Metropolis dynamics of the Lifson–Roig helix–coil model

Each residue of an infinite chain is coil (c) or helical (h). A configuration's weight has a factor 3/2 for each h between two h's and 1/5 for each h that is next to a c. Each site flips at the rate min(1, new weight/old weight). Bound the generator's gap Δ in equilibrium.

All bounds are rounded outwards (lower ones down, upper ones up). The percentage width comes from the printed bounds, as does the percentage after “at least”, which is rounded down.

Minus the generator is H = Σhᵢ, where hᵢ flips site i (the dot), and is a projector times the sum g of its two rates:
context | c → h | h → c | g
cc·cc cc·ch cc·hc ch·cc ch·ch hc·cc hc·ch hc·hc | 1/5 | 1 | 6/5
cc·hh ch·hc hc·hh hh·cc hh·ch | 1 | 2/3 | 5/3
ch·hh hh·hc | 1 | 4/45 | 49/45
hh·hh | 1 | 8/675 | 683/675

Path coupling gives Δ ≥ κ if a one-site difference between two copies always heals faster, by κ, than it spreads. It spreads to a neighbour at the difference of that neighbour's two flip rates. The worst contexts, one for each net rate:
context | healing rate | spreading rates at offsets −2,−1,1,2 | net
ccch·hhhc | 49/45 | 4/5, 1/3, 442/675, 26/45 | −862/675
ccch·hhcc | 49/45 | 4/5, 1/3, 41/45, 1/3 | −58/45
chhh·hhhc | 683/675 | 26/45, 442/675, 442/675, 26/45 | −109/75
cchh·hhhc | 683/675 | 1/3, 41/45, 442/675, 26/45 | −989/675
cchh·hhcc | 683/675 | 1/3, 41/45, 41/45, 1/3 | −997/675
So it fails.

On 2 free sites (in parentheses) between fixed ones, the slowest blocks of H are
cc(cc,ch,hc,hh)hc (and 3 more with this spectrum): [[6,−3,−3,0], [−15,30,0,−15], [−15,0,30,−15], [0,−10,−10,20]]/15, characteristic polynomial x(x − 2)(15x² − 56x + 34), eigenvalues 0, (28 − √274)/15, 2, (28 + √274)/15
ch(cc,ch,hc,hh)hc: [[18,−9,−9,0], [−45,90,0,−45], [−45,0,90,−45], [0,−4,−4,8]]/45, characteristic polynomial x(x − 2)(225x² − 580x + 146), eigenvalues 0, (58 − 5√82)/45, 2, (58 + 5√82)/45
ch(cc,ch,hc,hh)hh (and 1 more with this spectrum): [[810,−675,−135,0], [−450,1125,0,−675], [−675,0,1350,−675], [0,−60,−8,68]]/675, characteristic polynomial x(10125x³ − 50295x² + 73469x − 27405), eigenvalues 0, 0.570, 1.91, 2.49
hh(cc,ch,hc,hh)hh: [[1350,−675,−675,0], [−450,1125,0,−675], [−450,0,1125,−675], [0,−8,−8,16]]/675, characteristic polynomial x(3x − 5)(2025x² − 7473x + 4178), eigenvalues 0, 0.687, 5/3, 3.00

On 3 free sites, the slowest blocks of H are
ch(ccc,cch,chc,chh,hcc,hch,hhc,hhh)hc: [[405,−135,−135,0,−135,0,0,0], [−675,1485,0,−675,0,−135,0,0], [−675,0,2025,−675,0,0,−675,0], [0,−450,−450,1575,0,0,0,−675], [−675,0,0,0,1485,−135,−675,0], [0,−675,0,0,−675,2025,0,−675], [0,0,−450,0,−450,0,1575,−675], [0,0,0,−60,0,−8,−60,128]]/675, eigenvalues 0, 0.258, 1.41, (34 − √151)/15, 2.20, …
ch(ccc,cch,chc,chh,hcc,hch,hhc,hhh)hh (and 1 more with this spectrum): [[945,−675,−135,0,−135,0,0,0], [−450,1260,0,−675,0,−135,0,0], [−675,0,2025,−675,0,0,−675,0], [0,−450,−60,1185,0,0,0,−675], [−675,0,0,0,2025,−675,−675,0], [0,−675,0,0,−450,1800,0,−675], [0,0,−450,0,−450,0,1575,−675], [0,0,0,−60,0,−8,−8,76]]/675, eigenvalues 0, 0.399, 1.37, 1.70, 2.12, …

The transfer matrix on cc, ch, hc, hh is [[10,10,0,0], [0,0,2,2], [10,10,0,0], [0,0,2,15]]/10. From x(50x³ − 125x² + 65x + 13) = 0 its top eigenvalue is 1.559, with left vector (1, 1, 0.5595, 3.362) and right (1, 0.5595, 1, 3.362). Unrounded, these give P(ccc) = 0.0478, P(cch) = 0.0267, P(chc) = 0.0096, P(chh) = 0.0321, P(hcc) = 0.0267, P(hch) = 0.0150, P(hhc) = 0.0321, P(hhh) = 0.8100.

Upper bounds. A test function Σₓe^(ikx)uₓ gives Δ ≤ f/S, its Dirichlet form over its variance, per site. Below, [w] is 1 where the string w occurs and 0 elsewhere. For u = [hh] at k = 0, f sums probability × rate × |change|² over one direction of each move that contributes: c(h→c)hc 0.00123 × 1 × 1; c(h→c)hh 0.0309 × 2/3 × 1; ch(h→c)c 0.00123 × 1 × 1; ch(h→c)hc 0.00118 × 2/3 × 4; ch(h→c)hh 0.0297 × 4/45 × 4; hh(h→c)c 0.0309 × 2/3 × 1; hh(h→c)hc 0.0297 × 4/45 × 4; hh(h→c)hh 0.749 × 8/675 × 4. S is the Fourier sum of the covariances at all distances, and both come from unrounded values. The best few distinct bounds from each length of string, with k the best multiple of π/2 or π/3 for each u:
u | mean | covariance at distance 0, 1, … | k | S | f | Δ ≤
[c] | 0.116 | 0.103, 0.0610, 0.0438 | 0 | 0.517 | 0.0681 | 0.132
[cc] | 0.0745 | 0.0689, 0.0422, 0.0251 | 0 | 0.324 | 0.0819 | 0.253
[hh] | 0.842 | 0.133, 0.101, 0.0699 | 0 | 0.802 | 0.103 | 0.129
[ccc] | 0.0478 | 0.0455, 0.0283, 0.0174 | 0 | 0.207 | 0.0821 | 0.397
[hhh] | 0.810 | 0.154, 0.123, 0.0933 | 0 | 1.02 | 0.143 | 0.141
[hhhh] | 0.779 | 0.172, 0.142, 0.114, 0.0863 | 0 | 1.26 | 0.198 | 0.158
Optimizing u on 3, 4, 5, 7, 9 sites (4, 8, 16, 64, 256 parameters, 0.5 s) gives Δ ≤ 0.123, 0.122, 0.121, 0.120, 0.120 at k = 0.

Lower bounds. Let εₘ be the least nonzero level of m consecutive terms with the worst fixed boundary. Terms more than 2 apart commute, so their products are ≥ 0, and ‖h‖ ≤ 5/3. Squaring the block and adding its translates, as Knabe did, then gives Δ ≥ (mεₘ − 2² × 5/3)/(m − 2), which no length below makes positive. More flexibly, a semidefinite program makes Σᵢⱼhᵢhⱼ/(m − |i − j|) − γΣhᵢ/m + Y⊗1 − 1⊗Y ≥ 0 on the block, where Y acts on the excited states of m − 1 terms, within each class of strings that they connect. Over all translates Y cancels and only distant products are missing, so H² ≥ γH and Δ ≥ γ.
m | largest matrix | εₘ ≥ | that boundary | unknowns in Y | γ | seconds
3 | 8 | 0.2580 | ch…hc | 96 | 0.0486 | 0.08
4 | 16 | 0.2099 | ch…hc | 448 | 0.0615 | 0.2
5 | 32 | 0.1833 | ch…hc | 1920 | 0.0778 | 2
6 | 64 | 0.1671 | ch…hc | 7936 | 0.0885 | 83
7 | 128 | 0.1562 | ch…hc | – | not run | 0.2
8 | 256 | 0.1485 | ch…hc | – | not run | 0.6

What mattered at m = 5. Each version of that inequality is limited by a worst block state (uncertified), whose products at distance 0, 1, … add up to about the best γ, in units of its energy. With Y = 0 it has 15.9, 20.6, 27.0, 20.6, 15.9% of its energy on successive terms, whereas Y forces equal shares.
version | % of its energy in the leading contexts | products by distance | γ
Y = 0 | ch·hh: 13, hh·hc: 13, hc·hh: 11, hh·ch: 11, the rest: 52 | 1.368, −1.156, −0.431, 0.006, 0.004 | none
no products beyond distance 2 | cc·hh: 21.2, hh·cc: 21.2, ch·hh: 8.4, hh·hc: 8.4, the rest: 40.8 | 1.4465, −0.9639, −0.4284 | 0.0541
full | cc·hh: 22, hh·cc: 22, hh·hh: 9, ch·hh: 8, the rest: 39 | 1.4434, −1.0116, −0.3649, 0.0047, 0.0062 | 0.0778

So 0.0885 ≤ Δ ≤ 0.120, a width of 26% of the upper bound. The level ε₈ exceeds Δ by at least 23%.